Binary alloy on the three-layer fcc(111) film, with V₁, V₁′, V₁″, V₂ and ε_A

The infinite three-layer fcc(111) film consists of the integer points (x, y, z) with x − y ≡ z mod 3 and z = 0, 2 (type A) or 1 (type B), with metric R² = x² + xy + y² + 2z². Each site has an occupation n = 0 or 1, and H = Σ V nᵢnⱼ, counting each pair once, with couplings labelled by symmetry class. A solute atom also costs ε_A on type A. A solute atom has n = 1, and a host atom n = 0.

class | R² | example | pairs per site
1 | 3 | (0,0,0) to (1,1,0), A–A | 2
1′ | 3 | (0,0,0) to (1,0,1), A–B | 2
1″ | 3 | (1,0,1) to (0,2,1), B–B | 1
2 | 6 | (0,0,0) to (0,2,1), A–B | 2

Bound the least energy per site E₀ at each concentration θ from 0 to 1, for (V₁, V₁′, V₁″, V₂, ε_A) = (3, 2, 3, 1, 2) and (3, −1, 2, −1, 3).

With spatial averages θ = ⟨n⟩ and P = ⟨nᵢnⱼ⟩, the energy per site is E = 2V₁P₁ + 2V₁′P₁′ + V₁″P₁″ + 2V₂P₂ + (2/3)ε_A θ_A. An inequality that holds in every state of a small cluster can be averaged over all the cluster's symmetry images. That makes it a linear constraint on these moments in any configuration, periodic or not. Below, a, b, c, … are the values on a cluster's sites, in order, and brackets give the classes of their pairs. Coexisting domains of two structures attain the chord between their points (θ, E). Kanamori's method proves a chord to be E₀ by writing E minus the chord as a sum of nonnegative terms. Overall θ = (2θ_A + θ_B)/3.

For (3, 2, 3, 1, 2), E = (4/3)θ_A + 6P₁ + 4P₁′ + 3P₁″ + 2P₂. A search of periodic cells suggests these structures, with moments (θ_A, θ_B, P₁, P₁′, P₁″, P₂):
I: the pure host; (0, 0, 0, 0, 0, 0); θ = 0, E = 0
II: solute atoms only where 3x + z ≡ 1 mod 9 (9-site cell); (0, 1/3, 0, 0, 0, 0); θ = 1/9, E = 0
III: solute atoms only where 3x + z ≡ 0, 8 mod 9 (9-site cell); (1/3, 0, 0, 0, 0, 0); θ = 2/9, E = 4/9
IV: solute atoms only where 3x + z ≡ 0, 1, 5 mod 9 (9-site cell); (1/3, 1/3, 0, 1/9, 0, 1/9); θ = 1/3, E = 10/9
V: host atoms only where 3x + z ≡ 0, 1, 7, 8 mod 9 (9-site cell); (2/3, 1/3, 1/3, 2/9, 0, 2/9); θ = 5/9, E = 38/9
VI: host atoms only where 3x + z ≡ 0, 4, 5 mod 9 (9-site cell); (2/3, 2/3, 1/3, 4/9, 1/3, 4/9); θ = 2/3, E = 59/9
VII: host atoms only where 3x + z ≡ 1, 4 mod 9 (9-site cell); (1, 1/3, 1, 1/3, 0, 1/3); θ = 7/9, E = 28/3
VIII: host atoms only where 3x + z ≡ 1 mod 9 (9-site cell); (1, 2/3, 1, 2/3, 1/3, 2/3); θ = 8/9, E = 37/3
IX: the pure solute; (1, 1, 1, 1, 1, 1); θ = 1, E = 49/3

Chord I–II is exact, as E = (4/3)θ_A + 6P₁ + 4P₁′ + 3P₁″ + 2P₂ ≥ 0.
On the regular octahedron a (0,0,0), b (1,1,0), c (−1,2,0), d (1,0,1), e (−1,1,1), f (0,2,1) [types AAABBB; ab, ac, bc in class 1; ad, ae, bd, bf, ce, cf in 1′; de, df, ef in 1″; af, be, cd in 2], the integer N = a+b+c+d+e+f has ⟨N⟩ = 3θ_A + 3θ_B and ⟨N²⟩ = 3θ_A + 3θ_B + 6P₁ + 12P₁′ + 6P₁″ + 6P₂, so (N−1)(N−2) ≥ 0 gives L₁ = 1 − 3θ_A − 3θ_B + 3P₁ + 6P₁′ + 3P₁″ + 3P₂ ≥ 0.
Chord II–III is exact, as E − (4θ − 4/9) = (4/9)L₁ + (14/3)P₁ + (4/3)P₁′ + (5/3)P₁″ + (2/3)P₂ ≥ 0.
On the equilateral triangle a (2,−1,0), b (0,0,0), c (1,1,0) [types AAA; all pairs in class 1], (a+b+c−1)(a+b+c−2) ≥ 0 gives L₂ = 1 − 3θ_A + 3P₁ ≥ 0.
Chord III–IV is exact, as E − (6θ − 8/9) = (2/3)L₁ + (2/9)L₂ + (10/3)P₁ + P₁″ ≥ 0.
On (1,0,1), (2,1,1), (0,2,1) [types BBB; all pairs in class 1″], (a+b+c−1)(a+b+c−2) ≥ 0 gives L₃ = 1 − 3θ_B + 3P₁″ ≥ 0.
On the sites of L₁, N = a+b+c+d+e+f has ⟨N⟩ = 3θ_A + 3θ_B and ⟨N²⟩ = 3θ_A + 3θ_B + 6P₁ + 12P₁′ + 6P₁″ + 6P₂, so (N−2)(N−3) ≥ 0 gives L₄ = 1 − 2θ_A − 2θ_B + P₁ + 2P₁′ + P₁″ + P₂ ≥ 0.
Chord IV–V is exact, as E − (14θ − 32/9) = (4/3)L₂ + (2/9)L₃ + 2L₄ + (1/3)P₁″ ≥ 0.
On (0,0,0), (1,1,0) [types AA; in class 1], L₅ = ⟨(1−a)(1−b)⟩ = 1 − 2θ_A + P₁ ≥ 0.
On the sites of L₁, N = a+b+c+d+e+f has ⟨N⟩ = 3θ_A + 3θ_B and ⟨N²⟩ = 3θ_A + 3θ_B + 6P₁ + 12P₁′ + 6P₁″ + 6P₂, so (N−3)(N−4) ≥ 0 gives L₆ = 2 − 3θ_A − 3θ_B + P₁ + 2P₁′ + P₁″ + P₂ ≥ 0.
Chord V–VI is exact, as E − (21θ − 67/9) = (4/9)L₂ + (1/3)L₃ + (8/3)L₅ + 2L₆ ≥ 0.
On a (0,0,0), b (1,1,0), c (1,0,1), d (−1,1,1), e (0,2,1) [types AABBB; ab in 1; ac, ad, bc, be in 1′; cd, ce, de in 1″; ae, bd in 2], N = a+b+c+d+e has ⟨N⟩ = 2θ_A + 3θ_B and ⟨N²⟩ = 2θ_A + 3θ_B + 2P₁ + 8P₁′ + 6P₁″ + 4P₂, so (N−3)(N−4) ≥ 0 gives L₇ = 6 − 6θ_A − 9θ_B + P₁ + 4P₁′ + 3P₁″ + 2P₂ ≥ 0.
Chord VI–VII is exact, as E − (25θ − 91/9) = (1/9)L₃ + (14/3)L₅ + (2/3)L₆ + (2/3)L₇ ≥ 0.
Chord VII–VIII is exact, as E − (27θ − 35/3) = 5L₅ + L₇ + (2/3)(1 − θ_A) ≥ 0.
On (0,0,0), (0,2,1) [types AB; in class 2], L₈ = ⟨(1−a)(1−b)⟩ = 1 − θ_A − θ_B + P₂ ≥ 0.
On (0,0,0), (1,0,1) [types AB; in class 1′], L₉ = ⟨(1−a)(1−b)⟩ = 1 − θ_A − θ_B + P₁′ ≥ 0.
On (1,0,1), (0,2,1) [types BB; in class 1″], L₁₀ = ⟨(1−a)(1−b)⟩ = 1 − 2θ_B + P₁″ ≥ 0.
Chord VIII–IX is exact, as E − (36θ − 59/3) = 6L₅ + 2L₈ + 4L₉ + 3L₁₀ + (14/3)(1 − θ_A) ≥ 0.

The formation energies E − (49/3)θ are −49/27 (II), −86/27 (III), −13/3 (IV), −131/27 (V), −13/3 (VI), −91/27 (VII) and −59/27 (VIII). A linear program at fixed θ also bounds E₀, starting from the range that the one-site moments leave each term alone (Fréchet's inequalities). The table gives its bound at the θ of II, III, IV, V, VI, VII and VIII as larger clusters are admitted, and the worst gap there, relative to the 31/27 by which V beats a random arrangement with the same θ, which has E = 145/27.

θ | 1/9 | 2/9 | 1/3 | 5/9 | 2/3 | 7/9 | 8/9 | gap
each term alone (Fréchet) | 0 | 1/9 | 1/3 | 41/18 | 11/2 | 157/18 | 37/3 | 169%
plus L on ≤ 3 sites | 0 | 2/9 | 4/9 | 26/9 | 53/9 | 82/9 | 37/3 | 116%
plus L on ≤ 5 sites | 0 | 2/9 | 4/9 | 74/21 | 77/12 | 28/3 | 37/3 | 61%
plus L on ≤ 6 sites | 0 | 4/9 | 10/9 | 38/9 | 59/9 | 28/3 | 37/3 | 0

For (3, −1, 2, −1, 3), E = 2θ_A + 6P₁ − 2P₁′ + 2P₁″ − 2P₂. The candidates are:
I: θ = 0, E = 0
X: solute atoms only at (0,0,0), (0,2,1), (2,0,2), with periods (2,2,0), (−2,4,0) (12-site cell); (1/4, 1/4, 0, 0, 0, 1/4); θ = 1/4, E = 0
XI: solute atoms only at (0,0,0), (0,2,1), (1,3,1), (2,0,2), with periods (2,2,0), (−2,4,0) (12-site cell); (1/4, 1/2, 0, 1/12, 1/6, 1/4); θ = 1/3, E = 1/6
XII: solute atoms only where 3x + z ≡ 0, 1, 7, 8 mod 9 (9-site cell); (1/3, 2/3, 0, 2/9, 1/3, 2/9); θ = 4/9, E = 4/9
XIII: host atoms only at (0,0,0), (1,1,0), (1,3,1), (2,0,2), (3,1,2), with periods (2,2,0), (−2,4,0) (12-site cell); (1/2, 3/4, 1/6, 1/3, 1/2, 1/2); θ = 7/12, E = 4/3
XIV: host atoms only where 3x + z ≡ 0, 8 mod 9 (9-site cell); (2/3, 1, 1/3, 2/3, 1, 2/3); θ = 7/9, E = 8/3
IX: θ = 1, E = 6

On the sites of L₁, N = a+b+c−d−e−f has ⟨N⟩ = 3θ_A − 3θ_B and ⟨N²⟩ = 3θ_A + 3θ_B + 6P₁ − 12P₁′ + 6P₁″ − 6P₂, so N(N+1) ≥ 0 gives L₁₁ = θ_A + P₁ − 2P₁′ + P₁″ − P₂ ≥ 0.
Chord I–X is exact, as E = 2L₁₁ + 4P₁ + 2P₁′ ≥ 0.
On the sites of L₈, L₁₂ = ⟨a(1−b)⟩ = θ_A − P₂ ≥ 0.
On the regular tetrahedron a (2,−1,0), b (0,0,0), c (1,1,0), d (1,0,1) [types AAAB; ab, ac, bc in 1; ad, bd, cd in 1′], N = a+b+c+d has ⟨N⟩ = 3θ_A + θ_B and ⟨N²⟩ = 3θ_A + θ_B + 6P₁ + 6P₁′, so (N−1)(N−2) ≥ 0 gives L₁₃ = 1 − 3θ_A − θ_B + 3P₁ + 3P₁′ ≥ 0.
On the regular tetrahedron a (0,0,0), b (0,−1,1), c (1,0,1), d (−1,1,1) [types ABBB; ab, ac, ad in 1′; bc, bd, cd in 1″], N = a+b+c+d has ⟨N⟩ = θ_A + 3θ_B and ⟨N²⟩ = θ_A + 3θ_B + 6P₁′ + 6P₁″, so (N−1)(N−2) ≥ 0 gives L₁₄ = 1 − θ_A − 3θ_B + 3P₁′ + 3P₁″ ≥ 0.
Chord X–XI is exact, as E − (2θ − 1/2) = (7/4)L₁₁ + (1/4)L₁₂ + (5/12)L₁₃ + (1/12)L₁₄ + 3P₁ ≥ 0.
On a (2,−1,0), b (0,0,0), c (3,0,0), d (1,1,0), e (1,0,1), f (2,1,1), g (0,2,1) [types AAAABBB], add these lines, whose means follow the arrows:
  2b + c − (a + d) → θ_A
  −2e − 3g → −5θ_B
  3(ac + ad + cd) + 2(ab + bd) → 13P₁
  dg − 2(cf + df) → −3P₁′
  2(ef + eg + fg) → 6P₁″
  −2(af + bg + ce) → −6P₂
  ag + cg − 2bf → 0, in a further class 3, with R² = 9
Over 2⁷ states the least sum is −3, so L₁₅ = 3 + θ_A − 5θ_B + 13P₁ − 3P₁′ + 6P₁″ − 6P₂ ≥ 0.
Chord XI–XII is exact, as E − ((5/2)θ − 2/3) = (3/2)L₁₁ + (5/12)L₁₃ + (1/12)L₁₅ + (13/6)P₁ ≥ 0.
On the sites of L₁₄, N = a+b+c+d has ⟨N⟩ = θ_A + 3θ_B and ⟨N²⟩ = θ_A + 3θ_B + 6P₁′ + 6P₁″, so (N−2)(N−3) ≥ 0 gives L₁₆ = 3 − 2θ_A − 6θ_B + 3P₁′ + 3P₁″ ≥ 0.
On a (1,−2,0), b (2,−1,0), c (0,0,0), d (3,0,0), e (1,1,0), f (−1,2,0), g (1,0,1) [types AAAAAAB], add:
  −(b + c + e) → −3θ_A
  2g → 2θ_B
  ab + ac + bc + bd + be + ce + cf + de + ef → 9P₁
  −(bg + cg + eg) → −3P₁′
  −(ag + dg + fg) → −3P₂
Over 2⁷ states the least sum is −1, so L₁₇ = 1 − 3θ_A + 2θ_B + 9P₁ − 3P₁′ − 3P₂ ≥ 0.
Chord XII–XIII is exact, as E − ((32/5)θ − 12/5) = (4/15)L₂ + (6/5)L₁₀ + (2/5)L₁₁ + (2/15)L₁₆ + (8/15)L₁₇ ≥ 0.
Chord XIII–XIV is exact, as E − ((48/7)θ − 8/3) = (20/21)L₂ + (10/7)L₁₀ + (4/7)L₁₁ + (4/7)L₁₂ + (2/7)L₁₇ ≥ 0.
Chord XIV–IX is exact, as E − (15θ − 9) = 5L₅ + L₁₀ + L₁₁ + L₁₂ + 3(1 − θ_B) ≥ 0.
The formation energies E − 6θ are −3/2 (X), −11/6 (XI), −20/9 (XII), −13/6 (XIII) and −2 (XIV).

The searches whose results were kept took 1 s.